Sums of squares for the XZ chain with second-neighbour bonds

Each site n ∈ ℤ has a spin ½, with Pauli matrices Xₙ, Yₙ, Zₙ, and

H = Σₙ [−XₙXₙ₊₁ − 0.5 ZₙZₙ₊₁ + 1.5 (XₙXₙ₊₂ + ZₙZₙ₊₂)].

Bound the ground-state energy per site, e, by writing H as a constant plus squares.

Bounds are rounded outwards (lower ones down, upper ones up), but values after ≈ are rounded to the nearest. Gaps come from the printed numbers, unless stated otherwise.

Term by term, e ≥ −4.5. Anticommuting terms do better: (−X₁X₂ − 0.5Z₂Z₃)² = 1.25 and (1.5X₁X₃ + 1.5Z₃Z₅)² = 4.5, so e ≥ −√1.25 − √4.5 ≥ −3.240.

A square A†A has a nonnegative mean, and a Pauli string's lies in [−1, 1]. Write ≃ for equality once summed over translates.
A = 1 + Z₁Z₃ + X₃X₅ has A†A = 3 + 2Z₁Z₃ + 2X₃X₅ ≃ 3 + 2X₁X₃ + 2Z₁Z₃.
B = 7 − 2X₂X₃ − Z₃Z₄ + 5X₁X₃ + 5Z₃Z₅ has B†B = 104 − 20X₁X₂ − 28X₂X₃ − 14Z₃Z₄ − 10Z₄Z₅ + 70X₁X₃ + 70Z₃Z₅ ≃ 104 − 48X₁X₂ − 24Z₁Z₂ + 70X₁X₃ + 70Z₁Z₃.
The summand of H is then ≃ (1/48) A†A + (1/48) B†B − 107/48, so e ≥ −107/48 ≈ −2.2292.

Matrix-product states of bond dimension χ give e ≤ −1.724 (χ = 2), −1.906 (χ = 4), −1.927 (χ = 8), −1.935 (χ = 16) and −1.936 (χ = 32). From its unrounded means, the best has ⟨A†A⟩ = 0.50 and ⟨B†B⟩ = 13.53. With their weights these contribute 0.010 + 0.282 = 0.292, which up to rounding is its excess over −107/48. The best product state found has −1.548, which puts the correlation energy at about 0.388. Gaps to −1.936 below are fractions of that.

A semidefinite program finds the best squares built from all strings, of limited length, in a window of sites, with leftover terms of H bounded by their size:

most factors | most sites spanned | window | strings | e ≥ | gap | time
1 | 1 | 4 | 13 | −3.105 | 301% | 0.02 s
1 | 1 | 12 | 37 | −3.105 | 301% | 0.02 s
2 | 2 | 4 | 40 | −3.00001 | 274% | 0.02 s
2 | 2 | 10 | 112 | −3.00001 | 274% | 0.06 s
2 | 3 | 6 | 100 | −2.194 | 66% | 0.07 s
3 | 3 | 4 | 112 | −3.00001 | 274% | 0.05 s
3 | 3 | 6 | 208 | −2.164 | 59% | 0.2 s
2 | 3 | 10 | 184 | −2.129 | 50% | 0.3 s
3 | 3 | 8 | 304 | −2.137 | 52% | 0.8 s
3 | 3 | 12 | 496 | −2.065 | 33% | 7 s
3 | 4 | 6 | 397 | −2.147 | 54% | 1 s
4 | 4 | 6 | 640 | −2.147 | 54% | 2 s

So −2.065 ≤ e ≤ −1.936. The lower bound comes from the row (3, 3, 12), by a separate certificate that is not printed. The row (2, 3, 10) falls from −2.129 to −2.151 when the squares may not use Xₙ anywhere, −2.145 without Zₙ, −2.144 without YₙZₙ₊₂, −2.144 without ZₙYₙ₊₂, −2.139 without YₙXₙ₊₂, −2.139 without XₙYₙ₊₂ and −2.136 without XₙYₙ₊₁. Dropping Yₙ alone widens its unrounded gap by under 1%. Other strings, which it uses no more than these, were not tested.

uncertified mean | best row's optimum | trial state
XₙXₙ₊₁ | 0.068 | 0.051
ZₙZₙ₊₁ | 0.032 | 0.018
XₙXₙ₊₂ | −0.633 | −0.583
ZₙZₙ₊₂ | −0.687 | −0.669